Weighted cluster bounds for the spinless t–V model on the chain at n = 1/2

Spinless fermions move on an infinite one-dimensional lattice. The bonds are j–(j+1). Each site has two bonds.

  H = Σ_bonds [−t T_ij + V q_i q_j],

with T_ij = c†_i c_j + h.c. and q_i = n_i − ½. Here t = 1 and V = 2. There are n = 1/2 fermions per site, and e is the ground-state energy per site. How well do clusters of 2 to 14 sites bound e from below?

Bounds are rounded outwards (lower ones down, upper ones up), and a tiny safety margin can shift even round values. Unless stated otherwise, gaps and percentages come from the printed numbers.

Single bonds. First write H as a sum of two-site operators h.
  1 per cell: h = −T_12 + 2 q_1 q_2. With N = 0 to 2 fermions the lowest levels are 0.5, −1.5 and 0.5.
The minima add, so e ≥ −1.5.

Upper bounds come from trial states. Uncorrelated sites, filled at random, have energy 0. A Hartree–Fock state in a doubled cell (densities that differ by up to 0.51 on equivalent sites) gives e ≤ −0.86457. Matrix-product states of bond dimension 16, 40 and 100 give e ≤ −0.88617, −0.88628 and −0.88629. A gap is the distance from a lower bound to −0.88629, relative to the energy 0.88629 gained over the uncorrelated sites.

Anderson's clusters. Averaging a ground state over the lattice's symmetries keeps its energy and gives equivalent terms equal means. So if a cluster operator h has the same total coefficient, for each type of term, as one cell of H, then e = ⟨h⟩, which is at least the lowest level λ of h over all sectors of particle number. Particle–hole symmetry makes a chemical potential unnecessary. A cluster's means refer to the lowest state of h, or to a mixture if there are several. The table gives the lower bound on e when each total is shared equally, and when the shares are optimized.
row | sites | bonds | largest sector | equal weights | optimized | gap | seconds
(a) | 0 1 2 | 2 | 3 | −1.00001 | −1.00001 | 13% | <0.1
(b) | 0 1 2 3 | 3 | 6 | −1.07736 | −1.00001 | 13% | <0.1
(c) | 0 1 2 3 4 | 4 | 10 | −0.96395 | −0.93426 | 5.4% | <0.1
(d) | 0 1 2 3 4 5 | 5 | 20 | −0.99744 | −0.93426 | 5.4% | <0.1
(e) | 0 1 2 3 4 5 6 | 6 | 35 | −0.94542 | −0.91278 | 3.0% | <0.1
(f) | 0 1 2 3 4 5 6 7 | 7 | 70 | −0.96427 | −0.91278 | 3.0% | <0.1
(g) | 0 1 2 3 4 5 6 7 8 | 8 | 126 | −0.93409 | −0.90310 | 1.9% | 0.1
(h) | 0 1 2 3 4 5 6 7 8 9 | 9 | 252 | −0.94624 | −0.90310 | 1.9% | 0.3
(i) | 0 1 2 3 4 5 6 7 8 9 10 11 | 11 | 924 | −0.93493 | −0.89791 | 1.3% | 0.8
(j) | 0 1 2 3 4 5 6 7 8 9 10 11 12 13 | 13 | 3432 | −0.92719 | −0.89480 | 0.96% | 4
With equal weights (b), (d), (f), (h) and (i) each lose to some smaller cluster. Optimized, (e) with 7 sites beats every equal-weight row.

Number the sites as listed, from 1. Row (b) has bonds 12 23 34. Its optimized weights round to
  h = −0.43(T_12 + T_34)/2 − 0.57 T_23 + 1.27(q_1 q_2 + q_3 q_4)/2 + 0.73 q_2 q_3.
With 0, 1, 2, … fermions the lowest levels are about 0.50, −0.80, −1.000, −0.80, 0.50. The proved minimum gives e ≥ −1.00001.

Row (c) has bonds 12 23 34 45. Its optimized weights round to
  h = −0.33(T_12 + T_45)/2 − 0.67(T_23 + T_34)/2 + 0.67(q_1 q_2 + q_4 q_5)/2 + 1.33(q_2 q_3 + q_3 q_4)/2.
The levels are about 0.50, −0.58, −0.934, −0.934, −0.58, 0.50. The proved minimum gives e ≥ −0.93427. A separate certificate, not shown, has less rounded coefficients, and its own minimum over all particle numbers gives −0.93426.

Row (g) has bonds 12 23 34 45 56 67 78 89. In its certificate, h is the sum over rows of the coefficient times the average of the operators.
operators | equal share | mean at equal shares (uncertified) | optimized coefficient, rounded
T_ij, total −1:
  T_12, T_89 | 1/4 | 0.83 | −0.08
  T_23, T_78 | 1/4 | 0.44 | −0.2
  T_34, T_67 | 1/4 | 0.66 | −0.32
  T_45, T_56 | 1/4 | 0.56 | −0.4
q_i q_j, total 2:
  q_1 q_2, q_8 q_9 | 1/4 | −0.21 | 0.15
  q_2 q_3, q_7 q_8 | 1/4 | −0.11 | 0.4
  q_3 q_4, q_6 q_7 | 1/4 | −0.17 | 0.65
  q_4 q_5, q_5 q_6 | 1/4 | −0.14 | 0.8
The levels are about 0.50, −0.20, −0.62, −0.83, −0.903, −0.903, −0.83, −0.62, −0.20, 0.50. The proved minimum gives e ≥ −0.90311. A separate certificate with less rounded coefficients gives −0.90310. Equal weights let ⟨T_12⟩ exceed ⟨T_23⟩ by 0.39, and the optimum brings both to about 0.60.

Reweighting (g) gains 0.03099, or 65% of its gap at equal weights. By the unrounded bounds of separate runs, reweighting only T_ij gives 77% of that gain and only q_i q_j gives 65%.

The gap 0.01681 of (g) splits among the terms of H by the difference of their uncertified means:
term | coefficient per site | mean in the bound | in the best trial state | part of the gap
T_ij | −1 | 0.6021 | 0.5909 | 0.0112
q_i q_j | 2 | −0.1505 | −0.1477 | 0.0056

Result: −0.89480 ≤ e ≤ −0.88629, a gap of 0.96%. The lower bound comes from row (j), by a separate certificate that is not shown. The best mean-field energy found, −0.86457, is too high by 0.02172 to 0.03023.